Casimir bounds for Fe₇ as a 7-site fragment of the square lattice

All 7 sites are Fe³⁺ (s = 5/2). H = Σ J Sᵢ·Sⱼ over 7 bonds (model values, cm⁻¹):
J = 40 on 1–3, 4–5
J = 20 on 2–3, 2–4, 3–5, 5–6, 6–7
Bound E₀, the lowest of its 279,936 energies, by splitting H into solvable pieces.

Bounds are rounded outwards (lower ones down, upper ones up). Gaps, the slack and its shares come from the printed numbers.

If H is a sum of pieces, E₀ is at least the sum of their lowest eigenvalues. S(A) sums the spins on the sites A, so S(A)² = Σ s(s+1) + 2Σ Sᵢ·Sⱼ. Two such spins of sizes a and b, coupled to c (written a ⊗ b → c), have S(A)·S(B) = [c(c+1) − a(a+1) − b(b+1)]/2.

Minimizing each bond, E₀ ≥ −2×40×(5/2)×(5/2 + 1) − 5×20×(5/2)×(5/2 + 1) = −1575. That would need S₃·S(1,2,5) = −3×8.75 = −26.25, below its minimum −21.25.

A star is a site with some of its neighbours. A linear program shares the couplings among stars:
  20 S₃·S(1,2,5) ≥ −20×(5/2)×(15/2 + 1) = −425
  20 S₄·S(2,5) ≥ −20×(5/2)×(5 + 1) = −300
  20 S₆·S(5,7) ≥ −20×(5/2)×(5 + 1) = −300
  20 S₁·S₃ ≥ −20×(5/2)×(5/2 + 1) = −175
  20 S₄·S₅ ≥ −20×(5/2)×(5/2 + 1) = −175
Pairs in several pieces get their full J: 2×20 = 40 on 1–3, 4–5. So E₀ ≥ −425 − 300 − 300 − 175 − 175 = −1375. Bicliques such as S(2,5)·S(3,4) gain nothing.

Any state's mean energy bounds E₀ from above. A collinear state with 3, 4, 6 down satisfies every bond and gives −2×250 − 5×125 = −1125. In a coupled state Sᵢ acts as gᵢS(A) (projection theorem), with g = 1 at first. Joining A to B adds the energy K times the product S(A)·S(B), where K = Σ J gᵢgⱼ over the bonds between them:
  Align S(2,5) to 5: g = 1/2.
  S(2,5) with S₄, 5 ⊗ 5/2 → 5/2: product (8.75 − 30 − 8.75)/2 = −15, K = 20×(1/2) + 40×(1/2) = 30, energy −450; g scales by (30 − 15)/8.75 = 12/7 and −5/7.
  S₁ with S(2,4,5), 5/2 ⊗ 5/2 → 5: product (30 − 8.75 − 8.75)/2 = 6.25, K = 0, energy 0; g scales by 1/2 and 1/2.
  S(1,2,4,5) with S₃, 5 ⊗ 5/2 → 5/2: product (8.75 − 30 − 8.75)/2 = −15, K = 40×(1/2) + 2×20×(3/7) = 260/7, energy −3900/7; g scales by (30 − 15)/8.75 = 12/7 and −5/7.
  S(1…5) with S₇, 5/2 ⊗ 5/2 → 5: product (30 − 8.75 − 8.75)/2 = 6.25, K = 0, energy 0; g scales by 1/2 and 1/2.
  S(1…5,7) with S₆, 5 ⊗ 5/2 → 5/2: product (8.75 − 30 − 8.75)/2 = −15, K = 20×(18/49) + 20×(1/2) = 850/49, energy −12750/49.
So E₀ ≤ −450 − 3900/7 − 12750/49 = −62100/49, with S = 5/2.

method | certified E₀ | relative gap to −1295.7
7 bonds | ≥ −1575.0 | 22%
+ 11 stars | ≥ −1375.0 | 6.1%
+ 1 biclique | ≥ −1375.0 | 6.1%
+ mixtures of S(A)², S(B)², S(A)·S(B) (<0.1 s) | ≥ −1375.0 | 6.1%
SDP, ⟨O†O⟩ ≥ 0 for O linear in the spins (21 moments, <0.1 s) | ≥ −1575.1 | 22%
SDP, O quadratic (252 moments, <0.1 s) | ≥ −1297.9 | 0.17%
collinear | ≤ −1125.0 | 13%
coupled | ≤ −1267.3 | 2.2%
matrix-product state (69 multiplets kept, S = 5/2, 0.9 s) | ≤ −1295.7 | 0

Uncertified ⟨Sᵢ·Sⱼ⟩ in the matrix-product state (coupled state in brackets): −7.73 (−7.50) on 1–3, −6.70 (−6.43) on 2–3, −7.17 (−7.50) on 2–4, −6.18 (−6.43) on 3–5, −7.49 (−7.50) on 4–5, −6.50 (−5.51) on 5–6, −7.81 (−7.50) on 6–7. The last split's slack, −1295.7 + 1375 = 79.3, divides among its pieces by how far their means in that state (from unrounded correlations) exceed their minima:
piece | mean | minimum | share
20 S₄·S₅ | −149.8 | −175 | 32%
20 S₁·S₃ | −154.5 | −175 | 26%
20 S₆·S(5,7) | −286 | −300 | 18%
20 S₃·S(1,2,5) | −412 | −425 | 16%
20 S₄·S(2,5) | −293.3 | −300 | 8%